Li₃H⁹⁺ as an irregular planar cluster: a lower bound from the local energy, built term by term

An electron moves around these fixed nuclei, with positions (x, y, z) in bohr:
  1: charge 1 at (0.04, 0.22, 0)
  2: charge 3 at (0.05, −0.16, 0)
  3: charge 3 at (−0.35, 0.06, 0)
  4: charge 3 at (0.3, 0.08, 0)
E is the ground-state energy. In atomic units, without the constant repulsion between the nuclei, H = −∇²/2 + V, where V is the sum over the nuclei of −(charge)/(distance from the nucleus). Write Δ for ∇².
A variational calculation with many Gaussians gives E ≈ −22.112 (computed). The task is to prove a lower bound without a basis set.

Terms that are alike share a coefficient, and are written as sums:
  Σ is over all the nuclei
  Σ_A is over nucleus 1
  Σ_B is over nucleus 2
  Σ_C is over nucleus 3
  Σ_D is over nucleus 4
  Σ_K is over the pair (1, 4), 0.30 apart
  Σ_L is over the pair (2, 4), 0.35 apart
  Σ_M is over the pair (1, 2), 0.38 apart
  Σ_N is over the pair (1, 3), 0.42 apart
  Σ_O is over the pair (2, 3), 0.46 apart
  Σ_T is over the triple (1, 2, 4)
Inside a sum, a, b and d are the electron's distances from the first, second and third nucleus. So |∇a| = 1 and Δa = 2/a, and c = ∇a·∇b is the cosine of the angle between the directions to the two nuclei. Also r² = x² + y² + z².

The local energy of φ = exp(−S) is
  W = Hφ/φ = V + ΔS/2 − |∇S|²/2.
For any state ψ, integration by parts gives ⟨ψ|H − W|ψ⟩ = ∫|∇ψ − ψ∇φ/φ|²/2 ≥ 0, so E ≥ inf W (Barta's inequality). Here S must be finite inside the region. It may have cusps, but no kink across a surface, which would add a delta function to W. W is concave in the coefficients of S, so optimizing them is a convex problem with one constraint for each configuration, and only a few constraints are active. Adding a multiple of f to S changes W at the rate Δf/2 − ∇S·∇f. It can raise the best bound by at most its coefficient times the sum of these rates, weighted by the active constraints' Lagrange multipliers. Limits are for ε → 0⁺. Where W diverges, the constraint is that its leading coefficient is not negative, and the rates are those of that coefficient. The rates use the printed coefficients. Multipliers and optimized values are only computed. The multipliers add up to 1, apart from those where W diverges, and negligible ones are left out. “Proved” means that W ≥ the bound was verified for all configurations by interval arithmetic on boxes, with 1/r as a coordinate far away, and with each pole bounded through its coefficient. Proved bounds are rounded down, and the gaps and their percentages come from the bounds and E as printed.

Start with S = α Σ_A(a) + β Σ_B(a) + γ Σ_C(a) + δ Σ_D(a), a product of orbitals on all the nuclei. W's poles at the nuclei must not be negative, so α ≥ 1, β ≥ 3, γ ≥ 3 and δ ≥ 3. But far away all the ∇a are parallel, so |∇S|² tends to at least 100, and the best bound is only −50. S needs each cusp only near its own nucleus.

Each new term comes from a scan of simple ones, with additive constants sized from the variational calculation. Every candidate in turn is added, with all the coefficients roughly optimized, and one is picked by how close its bound comes to the computed E, with a penalty for a long formula. The other candidates shown are sampled afterwards, favouring those that gain, but leaving out any that beat it or nearly tie. Pairs of the candidates shown are tried too, though some may be skipped. A pair is kept only if it looks clearly better than those tried that include the term picked and have no tiny coefficient. The search also tries dropping a term that it added earlier, or changing any additive constant in it. These tries are reported only when they are adopted.

Round 1. About 420 candidates are tried for a term ηf, including these:
  f = Σ_N((a − b)²), Δf = Σ_N(12 − 4a/b − 4b/a − 4c).
  f = ln(0.2 Σ_A(exp(−4a)) + Σ_B(exp(−4a)) + Σ_C(exp(−4a)) + Σ_D(exp(−4a))).
  f = Σ_T(abd/(a + b + d)³).
  f = Σ_M(ab/(a + b)), Δf = Σ_M(2a/(b(a + b)) + 2b/(a(a + b)) + 2c/(a + b) − 2a(2 + c)/(a + b)² − 2b(2 + c)/(a + b)² + 4ab(1 + c)/(a + b)³).
With all the coefficients optimized again:
  f | best η | bound
  Σ_N((a − b)²) | −1.9 | −33.7
  ln(0.2 Σ_A(exp(−4a)) + Σ_B(exp(−4a)) + Σ_C(exp(−4a)) + Σ_D(exp(−4a))) | −0.81 | −22.9
  Σ_T(abd/(a + b + d)³) | 8.9 | −30.6
  Σ_M(ab/(a + b)) | 3.1 | −28.1
Keep ln(0.2 Σ_A(exp(−4a)) + Σ_B(exp(−4a)) + Σ_C(exp(−4a)) + Σ_D(exp(−4a))), so that S = α Σ_A(a) + β Σ_B(a) + γ Σ_C(a) + δ Σ_D(a) + η ln(0.2 Σ_A(exp(−4a)) + Σ_B(exp(−4a)) + Σ_C(exp(−4a)) + Σ_D(exp(−4a))).
With η = −0.81, δ = 0.75, γ = 0.48, β = 0.92 and α = 0.35, E ≥ −22.93 is proved, which leaves a gap of 0.82 to the computed E.
At the optimum, the active constraints are:
  (1) (0.03, 0.17, 0.17), 0.18 from nucleus 1: multiplier 0.39
  (2) (−0.11, −0.25, 0), 0.18 from nucleus 2: multiplier 0.35
  (3) (0.26, −0.19, 0), 0.21 from nucleus 2: multiplier 0.15
  (4) (0.39, 0.09, 0), 0.091 from nucleus 4: multiplier 0.11

Round 2. About 330 candidates are tried for a term ζf, including these:
  f = √(0.3 + r²), Δf = 3/√(0.3 + r²) − r²/((0.3 + r²)√(0.3 + r²)).
  f = x²/(0.03 + r²), Δf = 2/(0.03 + r²) − 14x²/(0.03 + r²)² + 8r²x²/(0.03 + r²)³.
  f = Σ_M((a − b)⁴), Δf = Σ_M(8(a − b)³/a − 8(a − b)³/b + 24(1 − c)(a − b)²).
  f = Σ_O(1/(0.1 + ab)), Δf = Σ_O(−2a/(b(0.1 + ab)²) − 2b/(a(0.1 + ab)²) − 2c/(0.1 + ab)² + 2a²/(0.1 + ab)³ + 2b²/(0.1 + ab)³ + 4abc/(0.1 + ab)³).
  f = ln(Σ(exp(−4a))), for which, with m for the sum, ∇m = Σ((−4 exp(−4a))∇a), Δm = Σ((16 − 8/a) exp(−4a)) and Δf = Δm/m − |∇m|²/m².
  f = y/(0.03 + r²)², Δf = 24r²y/(0.03 + r²)⁴ − 20y/(0.03 + r²)³.
With all the coefficients optimized again:
  f | rates at (1), (2), (3), (4) | weighted sum | best ζ | bound
  √(0.3 + r²) | 0.89, 0.34, −0.023, −1.3 | 0.32 | 1.6 | −22.65
  x²/(0.03 + r²) | 11, 1.9, −8.9, −14 | 2.1 | no gain (meaning under about 1% of what is left to gain)
  Σ_M((a − b)⁴) | 0.25, −0.11, 0.11, 0.013 | 0.077 | no gain
  Σ_O(1/(0.1 + ab)) | 19, 12, 33, 34 | 20 | 0.0021 | −22.88
  ln(Σ(exp(−4a))) | −1.9, 1.8, 1.7, −8.8 | −0.82 | −0.16 | −22.85
  y/(0.03 + r²)² | 72, −400, −220, 86 | −140 | −0.000084 | −22.89
Keep √(0.3 + r²), so that S = α Σ_A(a) + β Σ_B(a) + γ Σ_C(a) + δ Σ_D(a) + η ln(0.2 Σ_A(exp(−4a)) + Σ_B(exp(−4a)) + Σ_C(exp(−4a)) + Σ_D(exp(−4a))) + ζ√(0.3 + r²).
With ζ = 1.6, η = −0.94, δ = 0.4, γ = 0.05, β = 0.44 and α = 0.21, E ≥ −22.67 is proved, which leaves a gap of 0.56.
At the optimum, the active constraints are:
  (1) (0.017, 0.365, 0), 0.15 from nucleus 1: multiplier 0.39
  (2) (0.24, −0.14, 0), 0.19 from nucleus 2: multiplier 0.38
  (3) (−0.14, −0.15, 0), 0.19 from nucleus 2: multiplier 0.17
  (4) (0.04, 0.67, 0), 0.45 from nucleus 1: multiplier 0.06
  (5) (ε − 0.35, 0.06, 0), on nucleus 3: εW → γ − 3.14η − 3 (to three digits), multiplier 0.48

Round 3. About 320 candidates are tried for a term κf, including these:
  f = Σ_O((a − b)⁴), Δf = Σ_O(8(a − b)³/a − 8(a − b)³/b + 24(1 − c)(a − b)²).
  f = x/(0.3 + r²), Δf = 8r²x/(0.3 + r²)³ − 10x/(0.3 + r²)².
  f = ln(Σ_A(exp(−2.5a)) + Σ_B(exp(−2.5a)) + Σ_C(exp(−2.5a)) + 0.2 Σ_D(exp(−2.5a))).
  f = Σ_B(a²/(0.3 + a)), Δf = Σ_B(6/(0.3 + a) − 6a/(0.3 + a)² + 2a²/(0.3 + a)³).
  f = Σ_M((a − b)²/(a + b)²), Δf = Σ_M(4(a − b)/(a(a + b)²) − 4(a − b)/(b(a + b)²) + 4(1 − c)/(a + b)² − 4(a − b)²/(a(a + b)³) − 4(a − b)²/(b(a + b)³) + 12(1 + c)(a − b)²/(a + b)⁴).
  f = ln(0.03 Σ_A(exp(−6a)) + Σ_B(exp(−6a)) + Σ_C(exp(−6a)) + Σ_D(exp(−6a))).
With all the coefficients optimized again:
  f | rates at (1), (2), (3), (4), (5) | weighted sum | best κ | bound
  Σ_O((a − b)⁴) | 0.011, −1.3, 0.24, 0.017, −0.38 | −0.63 | −0.20 | −22.58
  x/(0.3 + r²) | 1.4, −11, 12, 0.48, 0 | −1.6 | −0.024 | −22.61
  ln(Σ_A(exp(−2.5a)) + Σ_B(exp(−2.5a)) + Σ_C(exp(−2.5a)) + 0.2 Σ_D(exp(−2.5a))) | 0.17, −1.2, −3.1, 9.6, −1.5 | −1.1 | −0.095 | −22.56
  Σ_B(a²/(0.3 + a)) | −2.4, 2.4, 2.4, −4.2, 0 | 0.13 | no gain
  Σ_M((a − b)²/(a + b)²) | 1.2, 1.2, 1.8, 1.3, 0 | 1.3 | no gain
  ln(0.03 Σ_A(exp(−6a)) + Σ_B(exp(−6a)) + Σ_C(exp(−6a)) + Σ_D(exp(−6a))) | 15, −3.4, −2.5, 26, −5.5 | 3.1 | 0.12 | −22.46
Keep ln(0.03 Σ_A(exp(−6a)) + Σ_B(exp(−6a)) + Σ_C(exp(−6a)) + Σ_D(exp(−6a))), so that S = α Σ_A(a) + β Σ_B(a) + γ Σ_C(a) + δ Σ_D(a) + η ln(0.2 Σ_A(exp(−4a)) + Σ_B(exp(−4a)) + Σ_C(exp(−4a)) + Σ_D(exp(−4a))) + ζ√(0.3 + r²) + κ ln(0.03 Σ_A(exp(−6a)) + Σ_B(exp(−6a)) + Σ_C(exp(−6a)) + Σ_D(exp(−6a))).
With κ = 0.13, ζ = 1.6, η = −1.21, δ = 0.22, γ = −0.07, β = 0.4 and α = 0.21, E ≥ −22.47 is proved, which leaves a gap of 0.36.
At the optimum, the active constraints are:
  (1) (0.23, 0.33, 0), 0.22 from nucleus 1: multiplier 0.4
  (2) (−0.09, −0.13, 0), 0.14 from nucleus 2: multiplier 0.32
  (3) (0.24, −0.14, 0), 0.19 from nucleus 2: multiplier 0.13
  (4) (0.23, 0.59, 0), 0.42 from nucleus 1: multiplier 0.09
  (5) (0.39, 0.08, 0), 0.090 from nucleus 4: multiplier 0.06

Round 4. About 290 candidates are tried for a term νf, including these:
  f = Σ_L(b/(1 + a)), Δf = Σ_L(2/(b(1 + a)) − 2b/(a(1 + a)²) − 2c/(1 + a)² + 2b/(1 + a)³).
  f = z²/(0.3 + r²)², Δf = 2/(0.3 + r²)² − 28z²/(0.3 + r²)³ + 24r²z²/(0.3 + r²)⁴.
  f = Σ_N(ln(a + b)), Δf = Σ_N(2/(a(a + b)) + 2/(b(a + b)) − 2(1 + c)/(a + b)²).
  f = Σ_B(1/(0.1 + a²)), Δf = Σ_B(8a²/(0.1 + a²)³ − 6/(0.1 + a²)²).
  f = Σ_M(a/(a + b)), Δf = Σ_M(2/(a(a + b)) − 2(2 + c)/(a + b)² − 2a/(b(a + b)²) + 4a(1 + c)/(a + b)³).
  f = z²/√(0.1 + r²), Δf = −7z²/((0.1 + r²)√(0.1 + r²)) + 3r²z²/((0.1 + r²)²√(0.1 + r²)) + 2/√(0.1 + r²).
  f = Σ_N((a − b)⁴), Δf = Σ_N(8(a − b)³/a − 8(a − b)³/b + 24(1 − c)(a − b)²).
With all the coefficients optimized again:
  f | rates at (1), (2), (3), (4), (5) | weighted sum | best ν | bound
  Σ_L(b/(1 + a)) | −0.16, −2.5, 2.4, −1.4, 3.7 | −0.46 | −0.13 | −22.41
  z²/(0.3 + r²)² | 4.7, 9.5, 7.0, 2.0, 4.8 | 6.3 | 0.012 | −22.39
  Σ_N(ln(a + b)) | −3.7, 4.7, −4.4, −6.9, −7.2 | −1.6 | −0.011 | −22.45
  Σ_B(1/(0.1 + a²)) | 37, −110, −50, 19, 49 | −22 | −0.0035 | −22.40
  Σ_M(a/(a + b)) | 0.77, −4.1, −2.1, −0.84, −0.047 | −1.4 | −0.020 | −22.44
  z²/√(0.1 + r²) | 2.0, 2.8, 2.4, 1.4, 2.0 | 2.3 | 0.033 | −22.40
  Σ_N((a − b)⁴) | −0.79, 0.021, 0.11, 0.042, −0.25 | −0.31 | −0.14 | −22.44
Keep z²/(0.3 + r²)², so that S = α Σ_A(a) + β Σ_B(a) + γ Σ_C(a) + δ Σ_D(a) + η ln(0.2 Σ_A(exp(−4a)) + Σ_B(exp(−4a)) + Σ_C(exp(−4a)) + Σ_D(exp(−4a))) + ζ√(0.3 + r²) + κ ln(0.03 Σ_A(exp(−6a)) + Σ_B(exp(−6a)) + Σ_C(exp(−6a)) + Σ_D(exp(−6a))) + νz²/(0.3 + r²)².
With ν = 0.013, κ = 0.12, ζ = 1.65, η = −1.176, δ = 0.27, γ = −0.033, β = 0.38 and α = 0.175, E ≥ −22.4 is proved, which leaves a gap of 0.29.
At the optimum, the active constraints with the largest multipliers, apart from those where W diverges, are:
  (1) (0.05, 0.01, 0.2), 0.26 from nucleus 2: multiplier 0.3
  (2) (0.24, 0.65, 0), 0.47 from nucleus 1: multiplier 0.19
  (3) (0.21, 0.295, 0), 0.19 from nucleus 1: multiplier 0.18
  (4) (−0.07, −0.15, 0), 0.12 from nucleus 2: multiplier 0.16

Round 5. About 290 candidates are tried for a term τf, including these:
  f = ln(Σ_A(exp(−6a)) + Σ_B(exp(−6a)) + 5 Σ_C(exp(−6a)) + Σ_D(exp(−6a))).
  f = Σ_L(a/(a + b)), Δf = Σ_L(2/(a(a + b)) − 2(2 + c)/(a + b)² − 2a/(b(a + b)²) + 4a(1 + c)/(a + b)³).
  f = Σ_K(ln(a² + b²)), Δf = Σ_K(12/(a² + b²) − 4a²/(a² + b²)² − 4b²/(a² + b²)² − 8abc/(a² + b²)²).
  f = Σ_K(1/(a + b)), Δf = Σ_K(−2/(a(a + b)²) − 2/(b(a + b)²) + 4(1 + c)/(a + b)³).
With all the coefficients optimized again:
  f | best τ | bound
  ln(Σ_A(exp(−6a)) + Σ_B(exp(−6a)) + 5 Σ_C(exp(−6a)) + Σ_D(exp(−6a))) | 0.051 | −22.343
  Σ_L(a/(a + b)) | 0.017 | −22.382
  Σ_K(ln(a² + b²)) | no gain
  Σ_K(1/(a + b)) | 0.00099 | −22.382
Keep ln(Σ_A(exp(−6a)) + Σ_B(exp(−6a)) + 5 Σ_C(exp(−6a)) + Σ_D(exp(−6a))), so that S = α Σ_A(a) + β Σ_B(a) + γ Σ_C(a) + δ Σ_D(a) + η ln(0.2 Σ_A(exp(−4a)) + Σ_B(exp(−4a)) + Σ_C(exp(−4a)) + Σ_D(exp(−4a))) + ζ√(0.3 + r²) + κ ln(0.03 Σ_A(exp(−6a)) + Σ_B(exp(−6a)) + Σ_C(exp(−6a)) + Σ_D(exp(−6a))) + νz²/(0.3 + r²)² + τ ln(Σ_A(exp(−6a)) + Σ_B(exp(−6a)) + 5 Σ_C(exp(−6a)) + Σ_D(exp(−6a))).
With τ = 0.05, ν = 0.012, κ = 0.2, ζ = 1.65, η = −1.434, δ = 0.153, γ = −0.114, β = 0.28 and α = 0.21, E ≥ −22.36 is proved, which leaves a gap of 0.25.

In all, S = 0.21 Σ_A(a) + 0.28 Σ_B(a) − 0.114 Σ_C(a) + 0.153 Σ_D(a) − 1.434 ln(0.2 Σ_A(exp(−4a)) + Σ_B(exp(−4a)) + Σ_C(exp(−4a)) + Σ_D(exp(−4a))) + 1.65√(0.3 + r²) + 0.2 ln(0.03 Σ_A(exp(−6a)) + Σ_B(exp(−6a)) + Σ_C(exp(−6a)) + Σ_D(exp(−6a))) + 0.012z²/(0.3 + r²)² + 0.05 ln(Σ_A(exp(−6a)) + Σ_B(exp(−6a)) + 5 Σ_C(exp(−6a)) + Σ_D(exp(−6a)))
gives E ≥ −22.36. The gap is 1.1% of the binding energy, −E.